Three quarks of masses 5, 15 and 15 with linear forces alone

In the 3D continuum (ħ = 1), with no exchange symmetry imposed, H = p₁²/10 + p₂²/30 + p₃²/30 + Σ rᵢⱼ. Bound the lowest energy E at zero total momentum.

Final and intermediate bounds are rounded outwards (lower ones down, upper ones up), with their coefficients rounded in the safe direction. Gaps come from the printed numbers.

1. Sharing the kinetic energy. Each of these momenta is conjugate to its pair's separation, and is squared using p₁ + p₂ + p₃ = 0:
k₁₂ = 2p₁/3 − p₂/3, k₁₂² = 2p₁²/3 + p₂²/3 − 2p₃²/9
k₁₃ = 2p₁/3 − p₃/3, k₁₃² = 2p₁²/3 − 2p₂²/9 + p₃²/3
k₂₃ = p₂/2 − p₃/2, k₂₃² = −p₁²/4 + p₂²/2 + p₃²/2
The kinetic energy is at least 0.084k₁₂² + 0.084k₁₃² + 0.048k₂₃², term by term:
p₁²: (2/3)·0.084 + (2/3)·0.084 − (1/4)·0.048 = 0.1
p₂²: (1/3)·0.084 − (2/9)·0.084 + (1/2)·0.048 = 1/30
p₃²: −(2/9)·0.084 + (1/3)·0.084 + (1/2)·0.048 = 1/30

2. The pairs. H is at least the sum of three pair Hamiltonians, each its ak² plus its potential. If φu > 0 and Q = r(h − ε)(φu)/φ ≥ 0, then h ≥ ε, by Barta's inequality. The polynomial u is the series solution of Q = 0, cut off and rounded down.
As 0.084 ≥ 1/12.0, pairs 12 and 13 are each at least h/12.0, with h = −∇² + 12.0r.
ε = 11.9, φ = exp(−4.3r): Q = −ru″ − (2 − 8.6r)u′ + (8.6 − 30.39r + 12r²)u.
Then u = 1 + 4.3r + 7.26r² + 5.71r³ gives Q ≥ 0.01r + 0.111r² + 27.39r³ − 86.41r⁴ + 68.52r⁵ ≥ 0, as 86.41² ≤ 4·27.39·68.52.
As 0.048 ≥ 1/20.9, pair 23 is at least h/20.9, with h = −∇² + 20.9r.
ε = 17.2, φ = exp(−5.4r): Q = −ru″ − (2 − 10.8r)u′ + (10.8 − 46.36r + 20.9r²)u.
Then u = 1 + 5.4r + 11.7r² + 12.4r³ gives Q ≥ 0.08r + 0.836r² + 106.1r³ − 330.4r⁴ + 259.1r⁵ ≥ 0, as 330.4² ≤ 4·106.1·259.1.
So E ≥ 11.9/12.0 + 11.9/12.0 + 17.2/20.9 ≥ 2.806.

3. A Gaussian. Take ψ = exp(−(r₁₂² + r₁₃² + 2r₂₃²)/2), and read its coefficients as conductances, with Laplacian
L = [2, −1, −1; −1, 3, −2; −1, −2, 3].
With node 3 grounded, its inverse is [3, 1; 1, 2]/5.
The resistances Rᵢⱼ are 3 (12), 3 (13) and 2 (23), over 5. Each component of rᵢⱼ has the variance Rᵢⱼ/2, so ⟨r⟩ = 2√(R/π) and ⟨1/r⟩ = 2/√(πR), while ⟨pᵢ²⟩ = 3Lᵢᵢ/2. The kinetic energy is (3/4)(2/5 + 3/15 + 3/15) = 0.6, and Σ⟨r⟩ = 2(√3 + √3 + √2)/√(5π) ≤ 2.4618.

4. The upper bound. Stretching that state by t gives ⟨H⟩ ≤ 0.6/t² + 2.4618t. At t = 0.8, E ≤ 2.907.

Result: 2.806 ≤ E ≤ 2.907. The gap is 10.8% of the trial state's kinetic energy, 0.6/0.8² ≈ 0.938. Exact pair levels, which guided each ε, would give 2.891, and a basis of Gaussians gives 2.900 (both uncertified).

Second case. With no exchange symmetry imposed, H = p₁²/10 + p₂²/30 + p₃²/30 + Σ (rᵢⱼ − 1/(10rᵢⱼ)).

1. Sharing the kinetic energy. As in the last case.

2. The pairs.
As 0.084 ≥ 1/12.0, pairs 12 and 13 are each at least h/12.0, with h = −∇² − 1.2/r + 12.0r.
ε = 9.56, φ = exp(−4.7r): Q = −ru″ − (2 − 9.4r)u′ + (8.2 − 31.65r + 12r²)u.
Then u = 1 + 4.1r + 6.75r² + 5.37r³ gives Q ≥ 0.01r + 0.045r² + 31.03r³ − 88.97r⁴ + 64.44r⁵ ≥ 0, as 88.97² ≤ 4·31.03·64.44.
As 0.048 ≥ 1/20.9, pair 23 is at least h/20.9, with h = −∇² − 2.09/r + 20.9r.
ε = 12.1, φ = exp(−5.7r): Q = −ru″ − (2 − 11.4r)u′ + (9.31 − 44.59r + 20.9r²)u.
Then u = 1 + 4.65r + 8.61r² + 7.50r³ gives Q ≥ 0.01 + 0.0515r + 0.0236r² + 39.59r³ − 154.5r⁴ + 156.7r⁵ ≥ 0, as 154.5² ≤ 4·39.59·156.7.
So E ≥ 9.56/12.0 + 9.56/12.0 + 12.1/20.9 = 6191/2850 ≥ 2.172.

3. A Gaussian. Take ψ = exp(−(r₁₂² + r₁₃² + 2r₂₃²)/2), and read its coefficients as conductances, with Laplacian
L = [2, −1, −1; −1, 3, −2; −1, −2, 3].
With node 3 grounded, its inverse is [3, 1; 1, 2]/5.
The resistances Rᵢⱼ are 3 (12), 3 (13) and 2 (23), over 5. The kinetic energy is (3/4)(2/5 + 3/15 + 3/15) = 0.6, Σ⟨1/r⟩ = 2√(5/π)·(1/√3 + 1/√3 + 1/√2) ≥ 4.6975, and Σ⟨r⟩ = 2(√3 + √3 + √2)/√(5π) ≤ 2.4618.

4. The upper bound. Stretching that state by t gives ⟨H⟩ ≤ 0.6/t² + 2.4618t − 0.46975/t. At t = 0.7, E ≤ 2.277.

Result: 2.172 ≤ E ≤ 2.277. The gap is 8.6% of the trial state's kinetic energy, 0.6/0.7² ≈ 1.22. Exact pair levels would give 2.234, and a basis of Gaussians gives 2.251 (both uncertified).